A Delsarte–Yudin test of the axes through the roots of E₆ as a ground state of 1/r on ℝP⁵

N = 36 undirected axes in ℝ⁶ act as classical particles. Two at an angle θ have the distance r = sin θ. The energy E sums 1/r over all 630 pairs, and E₀ is its minimum. The candidate is the axes through the roots of E₆, normalized.

Bounds are rounded outwards (lower ones down, upper ones up).

The Coxeter number is 12, so there are 6 × 12 roots. Each has its negative, 2 × 12 − 4 = 20 roots at 60°, as many at 120°, and the rest at 90°. Opposite points share an axis, so the counts at ± each inner product are added and halved.

With t = cos²θ, a pair has f(t) = 1/(1 − t)^(1/2). The zonal polynomials of ℝP⁵ are P₁ = (6t − 1)/5, P₂ = (80t² − 48t + 3)/35, P₃ = (112t³ − 120t² + 30t − 1)/21, … Decimals are calculated from unrounded values, and then rounded.
t | partners n | f | P₁ | P₂ | P₃
0 | 15 | 1 | −1/5 | 3/35 | −1/21
1/4 | 20 | 1.15470054 | 1/10 | −4/35 | 1/28
So E/N = ½ Σ n f = 19.0470054. The candidate's structure factors S_k = 1 + Σ n P_k are S₁ = 0, S₂ = 0, S₃ = 1, so it's a 2-design. Any configuration's S_k are sums of squares, and for h = Σ c_k P_k,
2E/N = 36c₀ − h(1) + Σ n (f − h) + Σ_(k≥1) c_k S_k.
A bound needs h ≤ f and c₁, c₂, … ≥ 0.

Equality needs h to touch f at each of the candidate's values of t, tangentially except at 0. That takes degree 2, which the design's strength covers. The divided differences of f at 0, 1/4, 1/4 are
order 0: 1, 1.15470054, 1.15470054
order 1: 0.618802154, 0.769800359
order 2: 0.603992822
Newton's products expand as
t = 1/6 + (5/6) P₁
t(t − 1/4) = 1/48 + (7/24) P₁ + (7/16) P₂
So h = 1.11571688 + 0.691833034 P₁ + 0.264246859 P₂. The slack f − h = t(t − 1/4)² f⁽³⁾(ξ)/6 is nonnegative, like every derivative of f.

Hence E₀/N ≥ (36c₀ − h(1))/2 ≈ (36 × 1.11571688 − 2.07179677)/2. Both slack sums vanish exactly on the candidate, so it is a ground state, and 19.047005 ≤ E₀/N ≤ 19.047006. Newton's products have no negative coefficient on P₁, P₂, …, so the proof works for every f with nonnegative derivatives: the candidate is universally optimal in Cohn and Kumar's sense.

Lower degrees give 18.90 (degree 1, contacts at 0.143).